Delsarte–Yudin bounds for 22 particles on the sphere S⁴ with the dome-shaped repulsion max(0, 1 − (r/1.7)²)²

N = 22 classical particles lie on the unit sphere in ℝ⁵, and r is the chord between two. The energy E sums max(0, 1 − (r/1.7)²)² over all 231 pairs, and E₀ is its minimum. Particles may coincide.

Bounds are rounded outwards (lower ones down, upper ones up). Gaps and the slack on the trial come from the printed bounds, and shares of the slack are rounded so that they add up.

Write max(0, 1 − (r/1.7)²)² as f(t), with t = x·y = 1 − r²/2. The zonal polynomials of S⁴ are P₁ = t, P₂ = (5t² − 1)/4, P₃ = (7t³ − 3t)/4, P₄ = (21t⁴ − 14t² + 1)/8, P₅ = (33t⁵ − 30t³ + 5t)/8, … By the addition theorem, each structure factor S_k = 1 + (1/11) Σ_pairs P_k(t) is a sum of squares. For h = Σ c_k P_k,
E = 242 c₀ − 11 h(1) + Σ_pairs (f − h) + 11 Σ_(k≥1) c_k S_k,
so E₀ ≥ 242 c₀ − 11 h(1) if h ≤ f and c₁, c₂, … ≥ 0. Numerically f = 0.186 + 0.446 P₁ + 0.345 P₂ + 0.0464 P₃ − 0.0379 P₄ + 0.0166 P₅ + 0.00410 P₆ + … The negative P₄ term rules out h = f.

Linear programs find h, and interval arithmetic proves h ≤ f. The dual optimum (uncertified) gives a particle w partners at each contact point t, and its first negative S_k shows the least degree worth trying next.
degree | t (w) with w ≥ 0.01 | f(t) | lower bound | next S_k ≤ −0.002 (k ≤ 20) | seconds
1 | −0.048 (21) | 0.075 | 17.4 | S₂ = −4.2 | 0.03
2 | −1 (3.1), 0.12 (17.9) | 0, 0.153 | 30.03 | S₃ = −3.7 | 0.03
3 | −1 (2.2), 0 (17.6), 1 (1.2) | 0, 0.095, 1 | 31.560 | – | 0.03

The best of 300 descents puts the particles on 12 sites, to within r = 0.02: 10 sites holding 2 and 2 sites holding 1. Between sites t runs from −0.994 to 0.97. Its S_k start 0.0071, 0.064, 0.19, 6.4, 0.13, 2.8. Its verified energy gives 31.560 ≤ E₀ ≤ 32.000. Random positions average 42.87, so the correlation energy (the amount that the upper bound saves) is 10.87. Relative to the correlation energy, the gap is 134% at degree 1, 18% at 2 and 4.0% at 3.

A short certificate is exactly
h = 0.1758 + 0.458 P₁ + 0.324 P₂ + 0.042 P₃,
with h ≤ f proved on 11 subintervals. It has h(1) = 0.9998 against f(1) = 1, so E₀ ≥ 31.545. Its slack on the trial is 0.455. From unrounded values, the S_k supply 77.0% of that, including S₁ (7.9%), S₂ (49.9%) and S₃ (19.2%). The table shares out the rest, assigning the trial's pairs to the nearest local minimum of f − h.
t | P₁, P₂, P₃ | f | h | pairs | share of slack
−1 | −1, 1, −1 | 0 | −0.0002 | 24 | 8.4%
0.002 | 0.002, −0.25, −0.001 | 0.0957 | 0.0957 | 193 | 12.2%
1 | 1, 1, 1 | 1.0000 | 0.9998 | 14 | 2.4%

The same h gives E₀ ≥ 0.0879N² − 0.4999N for every N.
N | lower | trial's sites × occupancy | upper
20 | 25.1620 | 10×2 | 25.1742
21 | 28.266 | 10×2 + 1×1 | 28.545
22 | 31.545 | 10×2 + 2×1 | 32.000
23 | 35.001 | 10×2 + 3×1 | 35.544
24 | 38.632 | 10×2 + 4×1 | 39.175

Must particles come close? If all pairs have r ≥ r₀, h ≤ f is only needed there, and degree 20 gives E ≥ 31.806 for r₀ = 0.4, E ≥ 31.940 for r₀ = 0.5 and E ≥ 32.098 for r₀ = 0.6. The last exceeds the upper bound, so every ground state has a pair with r < 0.6.